Electrons at fillings 2/9, 2/5 and 5/7 of bilayer graphene's N = 2 Landau level, between two metal gates

Spin-polarized electrons on the infinite plane are confined to bilayer graphene's N = 2 Landau level, with ν particles per flux quantum. Lengths are in magnetic lengths ℓ, and energies in e²/ℓ. Metal planes lie at distance 1 on both sides. The pair potential is v(r) = Σⱼ (−1)ʲ/√(r² + 4j²), summed over all integers j, with transform v̂(k) = 2π tanh(k)/k. The level's form factor is F = 1 − (1/2)x + (1/16)x², with x = k². We bound ε, the least interaction energy per particle less the uniform mean field, in this projected model.

Bounds are rounded outwards: lower ones and their terms down, and upper ones (the trial states' energies) up. Gaps and percentages come from the printed numbers.

The guiding centres Rⱼ have a structure factor s = ⟨|Σⱼ exp(ik·Rⱼ)|²⟩/N ≥ 0, averaged over angles and without the mean density's peak. Write x = k² and [f] = ∫s f exp(−x/2) dx. A particle has on average aₘ = 2ν − 2(−1)ᵐ + [Lₘ] ≥ 0 partners of relative angular momentum m, with Laguerre's Lₘ(x). The statistics make aₘ = 0 for even m. Pairs of holes can't be negative in number either, so aₘ ≥ 8 − 4/ν for odd m. With U = (1 − (1/2)x + (1/16)x²)² v̂/(4π), ε = ε₀ + [U]/2, where ε₀ = −½∫U exp(−x/2) dx = −0.15702, rounded down. Since s ≥ 0, any W ≤ U has [W] ≤ [U]. A certificate is a W whose moment the constraints bound from below. Interval arithmetic proves each inequality for all x > 0.

Those are the pair constraints. For three-fermion operators O, ⟨O†O + OO†⟩ ≥ 0 gives matrix conditions on the same unknowns. T2 is for a pair with odd m and a hole with angular momentum j about it, up to some m + j. Its diagonal is aₘ/4 + [ψ] ≥ 1, where ψ = 2(i!/(i + l)!) xˡ Lᵢ⁽ˡ⁾(x)² exp(−x/2), i = min(m, j) and l = |m − j|. T1 is for three particles, up to some total angular momentum, and starts with 3a₁ + a₃ ≥ 16 − 16/(3ν).

ν = 2/9.
W = 0.1567L₀ + 0.0877L₁ + 0.0543L₂ + 0.0127L₃ + 0.0175L₄ + 0.0029L₅ = 0.3318 − 0.3189x + 0.2264x²/2 − 0.1117x³/6 + 0.032x⁴/24 − 0.0029x⁵/120 ≤ U

x | 0.5 | 1 | 1.7 | 4 | 6 | 10 | 14.3
U | 0.2524 | 0.1205 | 0.0362 | 0 | 0.0126 | 0.7976 | 5.807
W | 0.1984 | 0.1088 | 0.0361 | −0.0075 | 0.0125 | 0.7628 | 5.785

So [W] = 0.2504 − 0.6636ν + 0.0877a₁ + 0.0127a₃ + 0.0029a₅, and ε ≥ −0.15702 + 0.05146 = −0.10556.

ν = 2/5.
W = 0.0785L₀ + 0.0405L₁ + 0.0284L₂ + 0.0119L₄ + 0.001L₅ = 0.1603 − 0.1499x + 0.1098x²/2 − 0.0576x³/6 + 0.0169x⁴/24 − 0.001x⁵/120 ≤ U

x | 0.5 | 1 | 2 | 2.7 | 4 | 6.7 | 10 | 15
U | 0.2524 | 0.1205 | 0.0196 | 0.0032 | 0 | 0.0397 | 0.7976 | 7.377
W | 0.0979 | 0.0564 | 0.0143 | 0.0031 | −0.0036 | 0.0396 | 0.7596 | 7.185

So [W] = 0.1546 − 0.3206ν + 0.0405a₁ + 0.001a₅, and ε ≥ −0.15702 + 0.01318 = −0.14384.

ν = 5/7.
W = 0.1073L₀ + 0.0571L₁ + 0.0354L₂ + 0.0019L₃ + 0.0124L₄ + 0.0011L₅ = 0.2152 − 0.1887x + 0.1265x²/2 − (1/16)x³/6 + 0.0179x⁴/24 − 0.0011x⁵/120 ≤ U

x | 0.5 | 1 | 2.2 | 4 | 7.8 | 10 | 15 | 20.1
U | 0.2524 | 0.1205 | 0.0125 | 0 | 0.1447 | 0.7976 | 7.377 | 29.26
W | 0.1354 | 0.0801 | 0.0123 | −0.0127 | 0.1443 | 0.7782 | 7.257 | 29.05

So [W] ≥ 0.02681 + 0.0571(a₁ − 12/5) + 0.0019(a₃ − 12/5) + 0.0011(a₅ − 12/5), and ε ≥ −0.15702 + 0.01340 = −0.14362.

Upper bounds come from Hartree–Fock states. Uniform occupation gives νε₀, and each density wave adds its direct energy less its exchange. Laughlin's 1/p state has aₘ = 0 for m < p, so its energy is at most the largest that the constraints then allow. Three crystals that converged poorly, and one with nearly the same aₘ as another, are left out.

State | ν = 2/9 | ν = 2/5 | ν = 5/7
uniform occupation | −0.0348 | −0.0628 | −0.1121
stripes | −0.0792 (period 4.6) | −0.1072 (period 4) | −0.1307 (period 4.3)
triangular Wigner crystal | −0.0946 | −0.1163 | −0.1366 (of holes)
triangular crystal of 2-particle bubbles | −0.0472 | −0.1013 | −0.1230 (of holes)
Laughlin fluid | −0.0495 (1/3 with quasiholes) | – | –
triangular crystal of 3-particle bubbles | – | −0.0817 | –
domains of Laughlin's 1/3 and 2/3 | – | −0.0915 | –

Optimized lower bounds follow, first from the pair constraints up to a given m, and last with one group of them left out.

Constraints | ν = 2/9 | ν = 2/5 | ν = 5/7 | Time
s ≥ 0 alone | −0.1571 | −0.1571 | −0.1571 | –
m ≤ 1 | −0.1534 | −0.1569 | −0.1564 | 0.04 s
m ≤ 3 | −0.1280 | −0.1528 | −0.1498 | 0.09 s
m ≤ 5 | −0.1055 | −0.1437 | −0.1436 | 0.08 s
m ≤ 7 | −0.1049 | −0.1430 | −0.1430 | 0.07 s
m ≤ 11 | −0.1046 | −0.1429 | −0.1427 | 0.1 s
m ≤ 15 | −0.1044 | −0.1428 | −0.1426 | 0.2 s
m ≤ 19 | −0.1043 | −0.1427 | −0.1425 | 0.2 s
pairs and T1 to 15 | −0.1043 | −0.1423 | −0.1425 | 0.4 s
pairs and T2 to 4 | −0.1043 | −0.1427 | −0.1425 | 0.2 s
pairs and T2 to 10 | −0.1036 | −0.1374 | −0.1420 | 0.6 s
pairs and T1 to 15 and T2 to 16 | −0.1012 | −0.1362 | −0.1408 | 1.7 s
m ≤ 19 without the statistics' zeros | −0.1045 | −0.1433 | −0.1433 | –
m ≤ 19 without aₘ ≥ 0 | −0.1535 | −0.1543 | −0.1425 | –
m ≤ 19 without hole pairs | – | – | −0.1558 | –

With gaps relative to the best trial state's gain over uniform occupation:
At ν = 2/9, −0.1012 ≤ ε ≤ −0.0946 (11%); T1 and T2 close 32% of the gap that pairs leave.
At ν = 2/5, −0.1362 ≤ ε ≤ −0.1163 (37%); T1 and T2 close 25% of the gap that pairs leave.
At ν = 5/7, −0.1408 ≤ ε ≤ −0.1366 (17%); T1 and T2 close 29% of the gap that pairs leave.

The first amplitudes at the relaxations' optima are uncertified, and 0 means under 0.0005.

m | 1 | 3 | 5 | 7
pseudopotential Vₘ | 0.123 | 0.0318 | 0.0120 | 0.00318
ν = 2/9: aₘ with pair constraints | 0 | 0 | 0 | 3.39
with T1 and T2 | 0 | 0 | 0.93 | 1.77
in the best trial state | 0.03 | 0.31 | 1.03 | 1.64
ν = 2/5: aₘ with pair constraints | 0 | 2.83 | 0.90 | 4.28
with T1 and T2 | 0.05 | 3.03 | 1.66 | 0.72
in the best trial state | 0.58 | 2.01 | 2.11 | 1.28
ν = 5/7: aₘ with pair constraints | 2.40 | 2.45 | 3.32 | 3.99
with T1 and T2 | 2.40 | 2.66 | 3.23 | 3.02
in the best trial state | 2.45 | 2.76 | 3.12 | 3.10